Hydrogen in a hard sphere with an electric field and a magnetic field

In atomic units and without spin, H = ½(p + A)² − 1/r + 20z, with A = 5(−y, x, 0), in the continuum ball r < 1, with ψ = 0 at its wall. Enclose E, the lowest level with L_z = −1. Levels are counted within that sector.

Bounds are rounded outwards (lower ones and floors down, upper ones up). Gaps come from the printed numbers.

Split off U = 20z + 12.5(x² + y²), which is at least −20 in the ball. The rest, including 5L_z, separates, and local energies bound its first levels:
level | orbital | at least | with U = −20
1 | 2p | 3.22 | −16.78
2 | 3d | 9.96 | −10.04
3 | 4f | 17.89 | −2.11
4 | 3p | 22.47 | 2.47
5 | 5g | 27.03 | 7.03
6 | 4d | 34.31 | 14.31
7 | 6h | 37.37 | 17.37

Try f = r(1 − r)Y(1, −1), where Y(ℓ, m) are normalized spherical harmonics with Condon–Shortley signs.
  zY(1, −1) = r[(√5/5)Y(2, −1)], and ⟨r⟩ = 5/8.
  (x² + y²)Y(1, −1) = r²[(4/5)Y(1, −1) − (2√14/35)Y(3, −1)], and ⟨r²⟩ = 5/12.
With ⟨½p²⟩ = 21/2 and ⟨1/r⟩ = 7/4, E ≤ 10.5 − 1.75 − 5 + 25/6 ≤ 7.92, and the variance is 85.22. Temple's bound E ≥ ⟨H⟩ − variance/(ρ − ⟨H⟩) needs a floor ρ under level 2 but above ⟨H⟩, and −10.04 is too low.

To raise it, replace U by sU − 20(1 − s), so that every level rises with s. A floor ρ for one level then stays valid at larger s. There, each negative root of (H − ρ)v = μ(H − ρ)²v in a basis gives a floor ρ + 1/μ for one of the levels below (Lehmann). With 105 polynomials, and each s chosen beforehand from their Ritz values:
s | floor used | new floors, from level 1 | seconds, given the matrices
0.1 | 17.37 for level 7 | −14.46, −7.74, 0.21, 4.80, 9.37, 16.57 | 0.006
0.35 | 16.57 for level 6 | −9.08, −2.10, 5.96, 10.52, 15.20 | 0.007
0.5 | 15.20 for level 5 | −6.13, 1.20, 9.38, 13.85 | 0.004
0.65 | 13.85 for level 4 | −3.36, 4.44, 12.78 | 0.005
1 | 12.78 for level 3 | 2.48, 11.69 | 0.004
With ρ = 11.69 as the floor for level 2, the single function f gives E ≥ 7.917 − 85.22/3.773 ≥ −15. Four orthogonal functions, each normalized, do better:
function | row of H | row of H² | coefficient
r(1 − r)Y(1, −1) | 7.92, 5.77, 0, −1.23 | 147.89, 140.14, 82.05, −7.53 | 5
r²(1 − r)Y(2, −1) | 5.77, 15.14, 8.19, 6.82 | 140.14, 473.99, 907.95, 274.14 | −4
r²(1 − r)(r − 7/10)Y(2, −1) | 0, 8.19, 44.58, 2.47 | 82.05, 907.95, 3846.63, 297.48 | 1
r³(1 − r)Y(3, −1) | −1.23, 6.82, 2.47, 24.97 | −7.53, 274.14, 297.48, 1147.64 | 1
That mixture has ⟨H⟩ ≈ 151.55/43 ≈ 3.52, ⟨H²⟩ ≈ 2553.2/43 ≈ 59.38 and variance 47.0, so −2.3 ≤ E ≤ 3.6.

Lehmann's lower bound is Temple's for the best mixture. Here it and Ritz's upper bound use polynomials in r, x, y and z that vanish at the wall, and Δ ≈ 9.21 is the distance to level 2.
degree | functions | Lehmann from 11.69 | Ritz | gap/Δ | seconds, given the matrices
2 | 1 | −15 | 8 | 2.5 | 0.003
3 | 3 | 1.3 | 4.3 | 0.33 | 0.004
4 | 6 | 2.21 | 2.97 | 0.083 | 0.004
5 | 10 | 2.45 | 2.58 | 0.014 | 0.004
6 | 15 | 2.480 | 2.497 | 0.0018 | 0.004
8 | 28 | 2.48329 | 2.48355 | 2.8e-5 | 0.004
10 | 45 | 2.483412 | 2.483425 | 1.4e-6 | 0.004
12 | 66 | 2.483423554 | 2.483423598 | 4.8e-9 | 0.005
The first floor, −10.04, is below E itself.

The best function has ⟨z⟩ ≈ −0.359 (f has 0) and ⟨x² + y²⟩ ≈ 0.225 (f has 0.333), and its largest weights are 0.5864 on Y(1, −1), 0.3243 on Y(2, −1), 0.0773 on Y(3, −1), 0.0109 on Y(4, −1) and 0.0010 on Y(5, −1) (uncertified).

Scaling the applied fields:
factor | steps in s | level 2's floor before | after | lower | upper
0.1 | 1 | 12.46 | 14.48 | 7.7165 | 7.7166
0.3 | 1 | 7.46 | 13.64 | 6.6624 | 6.6625
0.7 | 3 | −2.54 | 12.37 | 4.3740 | 4.3741
1 | 5 | −10.04 | 11.69 | 2.4834 | 2.4835
1.3 | 6 | −17.54 | 11.10 | 0.4444 | 0.4445